He₇¹³⁺ as a centred octahedron: a lower bound from the local energy of a combination of Slater functions

An electron moves around these fixed nuclei, with positions (x, y, z) in bohr:
  1: charge 2 at (0, 0, 0)
  2: charge 2 at (1, 0, 0)
  3: charge 2 at (0, 1, 0)
  4: charge 2 at (−1, 0, 0)
  5: charge 2 at (0, −1, 0)
  6: charge 2 at (0, 0, 1)
  7: charge 2 at (0, 0, −1)
E is the ground-state energy. In atomic units, without the constant repulsion between the nuclei, H = −∇²/2 + V, where V is the sum over the nuclei of −(charge)/(distance from the nucleus). Write Δ for ∇².
A variational calculation with many Gaussians gives E ≈ −13.805 (computed). The task is to prove a lower bound without a basis set.

Terms that are alike share a coefficient, and are written as sums:
  Σ is over all the nuclei
  Σ_A is over nucleus 1
  Σ_B is over nuclei 2, 3, 4, 5, 6 and 7
  Σ_K is over the pairs (1, 2), (1, 3), (1, 4), (1, 5), (1, 6) and (1, 7), 1.0 apart
  Σ_L is over the pairs (2, 3), (2, 5), (2, 6), (2, 7), (3, 4), (3, 6), (3, 7), (4, 5), (4, 6), (4, 7), (5, 6) and (5, 7), 1.4 apart
  Σ_T is over the triples (1, 2, 3), (1, 2, 5), (1, 2, 6), (1, 2, 7), (1, 3, 4), (1, 3, 6), (1, 3, 7), (1, 4, 5), (1, 4, 6), (1, 4, 7), (1, 5, 6) and (1, 5, 7)
  Σ_U is over the triples (2, 3, 6), (2, 3, 7), (2, 5, 6), (2, 5, 7), (3, 4, 6), (3, 4, 7), (4, 5, 6) and (4, 5, 7)
Inside a sum, a, b and d are the electron's distances from the first, second and third nucleus. So |∇a| = 1 and Δa = 2/a, and c = ∇a·∇b is the cosine of the angle between the directions to the two nuclei. Also r² = x² + y² + z².

For a positive function P, which may have cusps but no kink across a surface, the local energy of φ = P is
  W = Hφ/φ = V − ΔP/(2P).
For any state ψ, integration by parts gives ⟨ψ|H − W|ψ⟩ = ∫|∇ψ − ψ∇φ/φ|²/2 ≥ 0, so E ≥ inf W (Barta's inequality). If P is a linear combination of fixed functions, W ≥ a given bound is one linear constraint on the coefficients for each point, so the best bound comes from linear programs, and needs no integrals. Only a few constraints are active. Adding a multiple of f to P changes W at the rate ((V − W)f − Δf/2)/P. The sum of these rates, weighted by the active constraints' Lagrange multipliers, is the rate at which the best bound starts to change, so it gives the coefficient's sign. The exception is an f that outgrows P far away, as a negative coefficient would then make P negative. Limits are for ε → 0⁺. Where W diverges, the constraint is that its leading coefficient is not negative, and the rates are those of that coefficient. The rates use the printed coefficients. Multipliers and optimized values are only computed. The multipliers add up to 1, apart from those where W diverges, and negligible ones are left out. “Proved” means that P > 0 and W ≥ the bound were verified for all configurations by interval arithmetic on boxes, with 1/r as a coordinate far away, and with each pole bounded through its coefficient. Proved bounds are rounded down, and the gaps and their percentages come from the bounds and E as printed.

Far away, W tends to −k²/2 if P falls off as exp(−kr), so the bound can only approach E if k ≤ √(−2E) ≈ 5.25. Start with equal orbitals on all the nuclei, P = Σ(exp(−4.8a)). At a nucleus, W has a pole with coefficient 4.8/P minus the charge. For one nucleus of each kind:
  nucleus 1: P ≈ 1.049, coefficient 2.576
  nucleus 2: P ≈ 1.013, coefficient 2.738
No pole is negative, and E ≥ −19.6 is proved, which leaves a gap of 5.8 to the computed E. W is lowest at (0.35, 0.35, 0.35), 0.61 from nucleus 1, which is constraint (1).

Each new term comes from a scan of simple ones, with exponents and constants sized from the variational calculation. Every candidate in turn is added, with all the coefficients roughly optimized, and is set aside if that fails or makes them very large. One of the rest is picked by how close its bound comes to the computed E, with a penalty for a long formula. The other candidates shown are sampled afterwards, favouring those that gain, but leaving out any that beat it or nearly tie. Pairs of the candidates shown are tried too, though some may be skipped. A pair is kept only if it looks clearly better than those tried that include the term picked and have no tiny coefficient. The search also tries dropping a term that it added earlier. These tries are reported only when they are adopted.

Round 1. About 70 candidates are tried for a term βf, including these:
  f = exp(−4.8√(1 + r²)), Δf = (23.04r²/(1 + r²) + 4.8r²/((1 + r²)√(1 + r²)) − 14.4/√(1 + r²)) exp(−4.8√(1 + r²)).
  f = Σ_K(exp(−4.8a − 2.4b)), Δf = Σ_K((−9.6/a − 4.8/b + 5.76(5 + 4c)) exp(−4.8a − 2.4b)).
  f = Σ_K(b exp(−4.8a)), Δf = Σ_K((2/b − 9.6b/a + 23.04b − 9.6c) exp(−4.8a)). It outgrows P far away, so β ≥ 0.
  f = Σ_A(exp(−4.8a)/(0.5 + a)), Δf = Σ_A((−9.6/(a(0.5 + a)) + 23.04/(0.5 + a) − 2/(a(0.5 + a)²) + 9.6/(0.5 + a)² + 2/(0.5 + a)³) exp(−4.8a)).
  f = Σ_B(a² exp(−6a)), Δf = Σ_B((6 − 36a + 36a²) exp(−6a)).
  f = Σ_T(exp(−1.6a − 1.6b − 1.6d)).
With all the coefficients optimized again:
  f | rate at (1) | best β | bound
  exp(−4.8√(1 + r²)) | 0.23 | 140 | −15.3
  Σ_K(exp(−4.8a − 2.4b)) | −0.26 | −0.27 | −19.5
  Σ_K(b exp(−4.8a)) | 6.7 | 0.38 | −18.6
  Σ_A(exp(−4.8a)/(0.5 + a)) | −1.1 | −0.28 | −19.2
  Σ_B(a² exp(−6a)) | 0.53 | 11 | −18.3
  Σ_T(exp(−1.6a − 1.6b − 1.6d)) | 8.0 | 7.4 | −14.9
Keep Σ_T(exp(−1.6a − 1.6b − 1.6d)), so that P = Σ(exp(−4.8a)) + β Σ_T(exp(−1.6a − 1.6b − 1.6d)).
With β = 8, E ≥ −14.92 is proved, which leaves a gap of 1.1.
At the optimum, the active constraint is:
  (1) (0.5, 1.3, 0.5), 0.77 from nucleus 3: multiplier 1

Round 2. About 70 candidates are tried for a term γf, including these:
  f = Σ_T((a + b + d) exp(−1.6a − 1.6b − 1.6d)). It outgrows P far away, so γ ≥ 0.
  f = Σ_L(exp(−0.96a − 3.84b) + exp(−3.84a − 0.96b)), Δf = Σ_L((−1.92/a − 7.68/b + 0.9216(17 + 8c)) exp(−0.96a − 3.84b) + (−7.68/a − 1.92/b + 0.9216(17 + 8c)) exp(−3.84a − 0.96b)).
  f = Σ_U(abd exp(−1.6a − 1.6b − 1.6d)). It outgrows P far away, so γ ≥ 0.
  f = Σ_K(exp(−4.8a)/(0.5 + b)), Δf = Σ_K((−9.6/(a(0.5 + b)) + 23.04/(0.5 + b) − 2/(b(0.5 + b)²) + 9.6c/(0.5 + b)² + 2/(0.5 + b)³) exp(−4.8a)).
  f = Σ_K(exp(−2.4a − 4.8b)), Δf = Σ_K((−4.8/a − 9.6/b + 5.76(5 + 4c)) exp(−2.4a − 4.8b)).
  f = Σ_B(exp(−6a)), Δf = Σ_B((36 − 12/a) exp(−6a)).
  f = Σ_K((a + b) exp(−2.4a − 2.4b)), Δf = Σ_K((2/a − 4.8(a + b)/a + 2/b − 4.8(a + b)/b − 9.6(1 + c) + 11.52(1 + c)(a + b)) exp(−2.4a − 2.4b)). It outgrows P far away, so γ ≥ 0.
With all the coefficients optimized again:
  f | rate at (1) | best γ | bound
  Σ_T((a + b + d) exp(−1.6a − 1.6b − 1.6d)) | 0.80 | 0.59 | −14.44
  Σ_L(exp(−0.96a − 3.84b) + exp(−3.84a − 0.96b)) | 0.41 | 0.66 | −14.74
  Σ_U(abd exp(−1.6a − 1.6b − 1.6d)) | 0.72 | 1.2 | −14.39
  Σ_K(exp(−4.8a)/(0.5 + b)) | −0.11 | −0.11 | −14.90
  Σ_K(exp(−2.4a − 4.8b)) | −0.077 | −4.5 | −14.64
  Σ_B(exp(−6a)) | −0.48 | −0.58 | −14.66
  Σ_K((a + b) exp(−2.4a − 2.4b)) | 0.32 | 3.0 | −14.26
Keep Σ_K((a + b) exp(−2.4a − 2.4b)), so that P = Σ(exp(−4.8a)) + β Σ_T(exp(−1.6a − 1.6b − 1.6d)) + γ Σ_K((a + b) exp(−2.4a − 2.4b)).
With γ = 3 and β = 4, E ≥ −14.27 is proved, which leaves a gap of 0.47.
At the optimum, the active constraint is:
  (1) (0.14, 0.14, 0.15), 0.25 from nucleus 1: multiplier 1

Round 3. So far k = 4.8. Try other values in P = Σ(exp(−ka)) + β Σ_T(exp(−ka/3 − kb/3 − kd/3)) + γ Σ_K((a + b) exp(−0.5ka − 0.5kb)), with k/3 rounded up to two digits, optimizing the coefficients for each:
  k = 3.7: −14.94
  k = 4.2: −14.65
  k = 4.5: −14.46
  k = 4.8: −14.26
  k = 4.9: −14.17
  k = 5.2: −14.34
Keep k = 4.9, so that P = Σ(exp(−4.9a)) + β Σ_T(exp(−1.7a − 1.7b − 1.7d)) + γ Σ_K((a + b) exp(−2.45a − 2.45b)).
With γ = 6 and β = 3, E ≥ −14.18 is proved, which leaves a gap of 0.38.
At the optimum, the active constraints are:
  (1) (0, 0, 0.23), 0.23 from nucleus 1: multiplier 0.89
  (2) (0.7, 0.7, 0.7), 1.0 from nuclei 2, 3 and 6: multiplier 0.11

Round 4. About 70 candidates are tried for a term δf, including these:
  f = Σ_K(b² exp(−4.9a)), Δf = Σ_K((6 − 9.8b²/a + 24.01b² − 19.6bc) exp(−4.9a)). It outgrows P far away, so δ ≥ 0.
  f = Σ_K(exp(−4.9a)/(0.5 + b)), Δf = Σ_K((−9.8/(a(0.5 + b)) + 24.01/(0.5 + b) − 2/(b(0.5 + b)²) + 9.8c/(0.5 + b)² + 2/(0.5 + b)³) exp(−4.9a)).
  f = Σ_K((a − b)² exp(−2.45a − 2.45b)), Δf = Σ_K((4(a − b)/a − 4.9(a − b)²/a − 4(a − b)/b − 4.9(a − b)²/b + 4(1 − c) + 12.005(1 + c)(a − b)²) exp(−2.45a − 2.45b)).
  f = Σ_K(a² exp(−4.9b)), Δf = Σ_K((6 − 9.8a²/b + 24.01a² − 19.6ac) exp(−4.9b)). It outgrows P far away, so δ ≥ 0.
  f = Σ_B(a² exp(−4.9a)), Δf = Σ_B((6 − 29.4a + 24.01a²) exp(−4.9a)). It outgrows P far away, so δ ≥ 0.
With all the coefficients optimized again:
  f | rates at (1), (2) | weighted sum | best δ | bound
  Σ_K(b² exp(−4.9a)) | 1.3, −0.11 | 1.1 | 0.58 | −14.02
  Σ_K(exp(−4.9a)/(0.5 + b)) | 1.1, −0.20 | 0.96 | 0.75 | −14.00
  Σ_K((a − b)² exp(−2.45a − 2.45b)) | 0.23, −0.047 | 0.20 | 7.7 | −13.95
  Σ_K(a² exp(−4.9b)) | −0.067, −0.077 | −0.068 | no gain (meaning under about 1% of what is left to gain)
  Σ_B(a² exp(−4.9a)) | −0.086, 0.23 | −0.051 | no gain
Keep Σ_K((a − b)² exp(−2.45a − 2.45b)), so that P = Σ(exp(−4.9a)) + β Σ_T(exp(−1.7a − 1.7b − 1.7d)) + γ Σ_K((a + b) exp(−2.45a − 2.45b)) + δ Σ_K((a − b)² exp(−2.45a − 2.45b)).
With δ = 7.7, γ = 35 and β = 20, E ≥ −13.955 is proved, which leaves a gap of 0.15.
At the optimum, the active constraints are:
  (1) (0.3, 0, 0), 0.30 from nucleus 1: multiplier 0.95
  (2) (1.3, 0, 0), 0.30 from nucleus 2: multiplier 0.05
  (3) (ε, 0, 0), on nucleus 1: the coefficient of 1/ε in W, multiplier 0.29

Round 5. About 70 candidates are tried for a term ηf, including these:
  f = Σ_K(exp(−2.45a − 2.45b)/(a + b)), Δf = Σ_K((−4.9/(a(a + b)) − 4.9/(b(a + b)) + 12.005(1 + c)/(a + b) − 2/(a(a + b)²) − 2/(b(a + b)²) + 9.8(1 + c)/(a + b)² + 4(1 + c)/(a + b)³) exp(−2.45a − 2.45b)).
  f = Σ_A(exp(−4.9a)/(2 + a)), Δf = Σ_A((−9.8/(a(2 + a)) + 24.01/(2 + a) − 2/(a(2 + a)²) + 9.8/(2 + a)² + 2/(2 + a)³) exp(−4.9a)).
  f = Σ_K(exp(−4.9a − 2.45b)), Δf = Σ_K((−9.8/a − 4.9/b + 6.0025(5 + 4c)) exp(−4.9a − 2.45b)).
  f = Σ_L(exp(−4.9a − 2.45b) + exp(−2.45a − 4.9b)), Δf = Σ_L((−9.8/a − 4.9/b + 6.0025(5 + 4c)) exp(−4.9a − 2.45b) + (−4.9/a − 9.8/b + 6.0025(5 + 4c)) exp(−2.45a − 4.9b)).
  f = exp(−4.9√(1 + r²)), Δf = (24.01r²/(1 + r²) + 4.9r²/((1 + r²)√(1 + r²)) − 14.7/√(1 + r²)) exp(−4.9√(1 + r²)).
  f = exp(−6√(1 + r²)), Δf = (36r²/(1 + r²) + 6r²/((1 + r²)√(1 + r²)) − 18/√(1 + r²)) exp(−6√(1 + r²)).
With all the coefficients optimized again:
  f | rates at (1), (2), (3) | weighted sum | best η | bound
  Σ_K(exp(−2.45a − 2.45b)/(a + b)) | 0.018, −0.045, 0.024 | 0.022 | 3.1 | −13.916
  Σ_A(exp(−4.9a)/(2 + a)) | −0.0077, −0.0023, 0.054 | 0.0082 | no gain
  Σ_K(exp(−4.9a − 2.45b)) | 0.0027, −0.0068, 0.048 | 0.016 | 0.61 | −13.948
  Σ_L(exp(−4.9a − 2.45b) + exp(−2.45a − 4.9b)) | −0.011, −0.055, −0.00099 | −0.013 | −1.5 | −13.943
  exp(−4.9√(1 + r²)) | 0.00038, −0.00059, −0.00048 | 0.00019 | 89 | −13.939
  exp(−6√(1 + r²)) | 0.00024, −0.00017, −0.00016 | 0.00017 | 93 | −13.946
Keep Σ_K(exp(−2.45a − 2.45b)/(a + b)), so that P = Σ(exp(−4.9a)) + β Σ_T(exp(−1.7a − 1.7b − 1.7d)) + γ Σ_K((a + b) exp(−2.45a − 2.45b)) + δ Σ_K((a − b)² exp(−2.45a − 2.45b)) + η Σ_K(exp(−2.45a − 2.45b)/(a + b)).
With η = 3.1, δ = 7, γ = 39 and β = 13.7, E ≥ −13.919 is proved, which leaves a gap of 0.11.
At the optimum, the active constraints are:
  (1) (0, 0.3, 0), 0.30 from nucleus 1: multiplier 0.82
  (2) (0.2, 0.2, 0.2), 0.35 from nucleus 1: multiplier 0.15
  (3) (0, 0, 1.15), 0.15 from nucleus 6: multiplier 0.03

Round 6. About 60 candidates are tried for a term ζf, including these:
  f = Σ_K(exp(−0.98a − 3.92b)), Δf = Σ_K((−1.96/a − 7.84/b + 0.9604(17 + 8c)) exp(−0.98a − 3.92b)).
  f = Σ_A(a² exp(−6a)), Δf = Σ_A((6 − 36a + 36a²) exp(−6a)).
  f = Σ_L((a + b)² exp(−2.45a − 2.45b)), Δf = Σ_L((4(a + b)/a − 4.9(a + b)²/a + 4(a + b)/b − 4.9(a + b)²/b + 4(1 + c) − 19.6(1 + c)(a + b) + 12.005(1 + c)(a + b)²) exp(−2.45a − 2.45b)). It outgrows P far away, so ζ ≥ 0.
  f = Σ_A(exp(−4.9a)), Δf = Σ_A((24.01 − 9.8/a) exp(−4.9a)).
  f = exp(−4.9√(1 + r²)).
With all the coefficients optimized again:
  f | rates at (1), (2), (3) | weighted sum | best ζ | bound
  Σ_K(exp(−0.98a − 3.92b)) | −0.024, −0.027, 0.32 | −0.014 | −1.1 | −13.897
  Σ_A(a² exp(−6a)) | 0.0033, 0.0049, −0.0039 | 0.0033 | 11 | −13.890
  Σ_L((a + b)² exp(−2.45a − 2.45b)) | −0.067, −0.052, −0.053 | −0.064 | no gain
  Σ_A(exp(−4.9a)) | −0.0063, −0.019, −0.013 | −0.0084 | −0.92 | −13.907
  exp(−4.9√(1 + r²)) | 0.00036, 0.00058, −0.0014 | 0.00034 | 220 | −13.861
Keep exp(−4.9√(1 + r²)), so that P = Σ(exp(−4.9a)) + β Σ_T(exp(−1.7a − 1.7b − 1.7d)) + γ Σ_K((a + b) exp(−2.45a − 2.45b)) + δ Σ_K((a − b)² exp(−2.45a − 2.45b)) + η Σ_K(exp(−2.45a − 2.45b)/(a + b)) + ζ exp(−4.9√(1 + r²)).
With ζ = 200, η = 5, δ = 7.7, γ = 42.3 and β = 4.4, E ≥ −13.863 is proved, which leaves a gap of 0.058.

In all, P = Σ(exp(−4.9a)) + 4.4 Σ_T(exp(−1.7a − 1.7b − 1.7d)) + 42.3 Σ_K((a + b) exp(−2.45a − 2.45b)) + 7.7 Σ_K((a − b)² exp(−2.45a − 2.45b)) + 5 Σ_K(exp(−2.45a − 2.45b)/(a + b)) + 200 exp(−4.9√(1 + r²))
gives E ≥ −13.863. The gap is 0.42% of the binding energy, −E.